Two spin-½ fermions on a ring with a sideways force

Two spin-½ fermions (ħ = m = 1) move in the continuum on a ring of circumference 16, with −8 ≤ x ≤ 8, in the potential v(x) = −cos(πx/8). They have the Gaussian repulsion w(r) = 0.5 exp(−4r²) along the chord r = (16/π)|sin(πΔx/16)|. E is the lowest singlet without flux. What does a flux Φ of half a quantum do?

Bounds, including those on one-particle levels, are rounded outwards (lower ones down, upper ones up). Gaps come from the printed numbers.

The lowest one-particle levels are:
Φ | orbital | free wavenumber | energy to first order in v | certified at least
0 | 1 | 0 | 0 + 0 | −0.809
0 | 2, 3 | ±(1/8)π | 0.077 + 0 ± 0 | −0.437, −0.087
0 | 4, 5 | ±(1/4)π | 0.308 + 0 ± 0 | 0.239, 0.533
½ | 1, 2 | ±(1/16)π | 0.019 + 0 ± 0.500 | −0.809, −0.437
Dropping w gives E ≥ −2 × 0.809 = −1.618.

A preliminary trial state gives E ≤ −1.52. Bazley's inequality w ≥ P[P(w + c)⁻¹P]⁻¹P − c holds for any projection P and shift c > 0. If P keeps the orbital products with energy under the cutoff −1.52 + c, all others stay at or above −1.52, and a finite matrix gives the bound. For the orbitals (1,1) alone, ⟨w⟩ ≈ 0.106 would become 1/1.745 − 0.5 ≈ 0.073 at c = 0.5. The cutoff −1.02 keeps (1,1) and (1,2), where 1/(w + 0.5) ≈ [[1.745, 0], [0, 1.752]]. From unrounded entries and orbital energies, H becomes [[−1.5441, 0], [0, −1.1740]], which gives −1.545. The best trial state's main configurations in the first eight orbitals have these uncertified weights.
orbitals | energy | in that matrix's lowest state | in the best trial state
(1,1) | −2 × 0.809 = −1.618 | 1.0000 | 0.9884
(1,3) | −0.809 − 0.087 = −0.896 | left out | 0.0048
(2,2) | −2 × 0.437 = −0.874 | left out | 0.0044
(2,4) | −0.437 + 0.239 = −0.198 | left out | 0.0007
(3,3) | −2 × 0.087 = −0.174 | left out | 0.0005
(1,5) | −0.809 + 0.533 = −0.276 | left out | 0.0002
all others | – | under 0.0005 | 0.0010

Rayleigh–Ritz gives upper bounds, and gaps are relative to w's effect, 0.0943.
c | cutoff | states | lower | upper | gap | time
0.5 | −1.02 | 2 | −1.545 | −1.511 | 36% | 20 ms
1.5 | −0.02 | 9 | −1.5291 | −1.5203 | 9.3% | 20 ms
3 | 1.48 | 32 | −1.5255 | −1.5219 | 3.8% | 20 ms
10 | 8.48 | 178 | −1.52382 | −1.52350 | 0.34% | 40 ms
30 | 28.48 | 594 | −1.5237189 | −1.5237135 | 0.0057% | 0.32 s
At the fixed cutoff 8.48, c = 0.5 gives −1.52833, c = 5 gives −1.52412, c = 10 gives −1.52382 and c = 11 gives only the omitted states' 8.48 − 11 = −2.52. Altogether −1.5237189 ≤ E ≤ −1.5237135.

The same method encloses the other states.
state | bound without w | main orbitals and weight | lower | upper | minus E
lowest triplet at Φ = 0 | −1.246 | (1,2), over 99% | −1.2403457 | −1.2403435 | [0.2833678, 0.2833754]
lowest singlet at Φ = ½ | −1.618 | (1,1), 99% | −1.5237188 | −1.5237134 | [−0.0000053, 0.0000055]
lowest triplet at Φ = ½ | −1.246 | (1,2), over 99% | −1.2403462 | −1.2403441 | [0.2833673, 0.2833748]
These enclosures do not resolve the ground state's shift, though the diamagnetic inequality says that it cannot be negative. The ground state is a singlet at both fluxes.

Other repulsions give:
w | ground state at Φ = 0 | at Φ = ½ | shift
0.05 exp(−4r²) | singlet [−1.60673, −1.60672] | singlet [−1.60673, −1.60672] | [−0.00001, 0.00001]
0.125 exp(−4r²) | singlet [−1.59150, −1.59149] | singlet [−1.59150, −1.59149] | [−0.00001, 0.00001]
0.25 exp(−4r²) | singlet [−1.56739, −1.56738] | singlet [−1.56739, −1.56738] | [−0.00001, 0.00001]
0.75 exp(−4r²) | singlet [−1.48571, −1.48569] | singlet [−1.48571, −1.48569] | [−0.00002, 0.00002]